24 strictly correlated electrons in a three-dimensional harmonic dot

In continuous three-dimensional space, 24 electrons have the angle-averaged density ρ of oscillator orbitals of unit length. By radial nodes and angular momentum, the occupations are 1 in (0, 0), 3 in (0, 1), 5 in (0, 2), 1 in (1, 0), 7 in (0, 3), 3 in (1, 1) and 4 in (0, 4). Pairs at distance d repel with w = 1/d. V is the least mean repulsion of any plan, a joint distribution of the 24 positions with density ρ.

Bounds on V are rounded outwards (lower ones down, upper ones up), and percentages come from the printed numbers unless stated otherwise. Each ⟨1/r⟩_k is rounded up.

A simple plan puts electron k in the k-th concentric shell of unit charge, in a random direction. By Newton's theorem it sees the inner ones as central charges, so V ≤ Σ(k − 1)⟨1/r⟩_k ≤ 1·1.13 + 2·0.935 + 3·0.824 + 4·0.750 + 5·0.696 + 6·0.654 + 7·0.620 + 8·0.591 + 9·0.567 + 10·0.546 + 11·0.526 + 12·0.509 + 13·0.493 + 14·0.477 + 15·0.463 + 16·0.448 + 17·0.434 + 18·0.420 + 19·0.406 + 20·0.390 + 21·0.373 + 22·0.351 + 23·0.314 ≤ 128.

Upper bounds. The mean number N(r) within r is 1, 2, … at r = 0.779, 0.990, 1.15, 1.28, 1.39, 1.49, 1.57, 1.66, 1.73, 1.80, 1.87, 1.93, 2.00, 2.06, 2.13, 2.20, 2.27, 2.34, 2.42, 2.52, 2.62, 2.76, 2.96. Cut ρ into 2400 thin shells of equal weight, deal them into 100 equally likely configurations, optimize each one's angles and rotate it at random. Placing electrons at N(r) = t, 1 + t, 2 + t, … for 0 < t < 1 gives V ≤ 113.685, the zigzag t, 2 − t, 2 + t, 4 − t, 4 + t, … gives 113.629, and annealing the deal gives 113.595 (17 s).

Lower bounds. Suppose w ≥ g = u(r) + u(r′) + Σ_{l≤L} K_l(r, r′) P_l(cos θ) at all radii and mutual angles θ, where each kernel K_l is positive semidefinite. Summed over all pairs and self-pairs, its term is a sum of squared multipole moments, which average at least those of ρ (zero for l > 0). So V ≥ 23∫ρu + ½∬ρρK₀ − ½Σ∫ρK_l(r, r). A semidefinite program finds g in 22 radial splines, and interval arithmetic checks it everywhere, lowering it slightly where needed. Gaps to the best plan are relative to its repulsion:
L | unknowns | V ≥ | gap | time | g at r = r′ = 1.9
0 | 253 | 76.709 | 32% | 4 s | 0.263
1 | 506 | 102.582 | 9.7% | 8 s | 0.372 + 0.178 cos θ
2 | 759 | 108.822 | 4.2% | 7 s | 0.407 + 0.229 cos θ + 0.085 P₂
3 | 1012 | 112.051 | 1.4% | 9 s | 0.432 + 0.276 cos θ + 0.142 P₂ + 0.060 P₃
4 | 1265 | 113.060 | 0.47% | 14 s | 0.445 + 0.299 cos θ + 0.176 P₂ + 0.087 P₃ + 0.029 P₄
6 | 1771 | 113.499 | 0.085% | 26 s | 0.457 + 0.326 cos θ + 0.213 P₂ + 0.124 P₃ + 0.062 P₄ + 0.024 P₅ + 0.005 P₆
8 | 2277 | no gain | 0.085% | 31 s | 0.457 + 0.326 cos θ + 0.213 P₂ + 0.124 P₃ + 0.062 P₄ + 0.024 P₅ + 0.005 P₆
Terms of g under 0.0005 in size are left out.

So 113.499 ≤ V ≤ 113.595. What follows is uncertified. In the best plan, multipole fluctuations account for 4% of the unrounded gap (l = 2), 4% (l = 3), 10% (l = 4) and 2% (l = 6). The rest is any other l, w − g on the plan's pairs, and discretization.

The bound's derivative approximates the Kantorovich potential v = δV/δρ; a trap −v would balance the repulsion. The last three columns are averages over the best plan, for an electron at r and for the count within r:
r | N(r) | ρ | v − v(3.4) | r² × outward force | distance to nearest neighbour | count's variance
0.46 | 0.20 | 0.51 | 6.47 | 0.19 | 1.3 | 0.2
0.66 | 0.61 | 0.51 | 6.24 | 0.58 | 1.3 | 0.2
1.2 | 3.38 | 0.42 | 5.28 | 3.18 | 1.4 | 1.4
1.5 | 6.14 | 0.39 | 4.56 | 5.78 | 1.4 | 0.6
1.7 | 8.59 | 0.37 | 4.03 | 7.88 | 1.5 | 2.8
1.9 | 11.48 | 0.33 | 3.48 | 10.02 | 1.4 | 1.2
2 | 13.01 | 0.31 | 3.20 | 11.02 | 1.5 | 1.3
2.2 | 16.03 | 0.24 | 2.66 | 13.01 | 1.5 | 2.0
2.4 | 18.71 | 0.17 | 2.13 | 14.75 | 1.6 | 1.1
2.6 | 20.80 | 0.10 | 1.64 | 16.22 | 1.7 | 1.0
3.1 | 23.40 | 0.020 | 0.549 | 18.83 | 1.9 | 0.4
3.4 | 23.84 | 0.0052 | 0 | 19.73 | 2.1 | 0.1

How closely the rounded series for g follow w at r = r′ = 1.9 (rounded and not yet lowered, they can slightly exceed it):
θ | w | L = 1 | L = 2 | L = 4 | L = 8
15° | 2.016 | 0.544 | 0.705 | 0.982 | 1.121
30° | 1.017 | 0.526 | 0.658 | 0.843 | 0.907
45° | 0.688 | 0.498 | 0.590 | 0.673 | 0.684
60° | 0.526 | 0.461 | 0.511 | 0.526 | 0.525
75° | 0.432 | 0.418 | 0.432 | 0.426 | 0.431
90° | 0.372 | 0.372 | 0.365 | 0.368 | 0.372
105° | 0.332 | 0.326 | 0.314 | 0.331 | 0.331
120° | 0.304 | 0.283 | 0.282 | 0.303 | 0.303
150° | 0.272 | 0.218 | 0.262 | 0.268 | 0.272
180° | 0.263 | 0.194 | 0.263 | 0.264 | 0.263

Each program's dual is a relaxed pair distribution. In any plan 24 + 2⟨Σ_{i<j} P_l(cos θ)⟩ is a mean square, but these distributions need to keep it nonnegative only for l ≤ L:
l | L = 1 | L = 2 | L = 4 | L = 8 | plan
1 | 0.2 | 0.03 | 0.1 | 0.1 | 0.1
2 | −248 | 1.5 | 0.2 | 0.2 | 0.2
3 | 58 | −255 | 3 | 0.8 | 1.3
4 | 223 | 207 | 5 | 9 | 9
5 | −18 | 19 | −115 | 3 | 2.8
6 | −134 | 187 | 164 | 1.7 | 4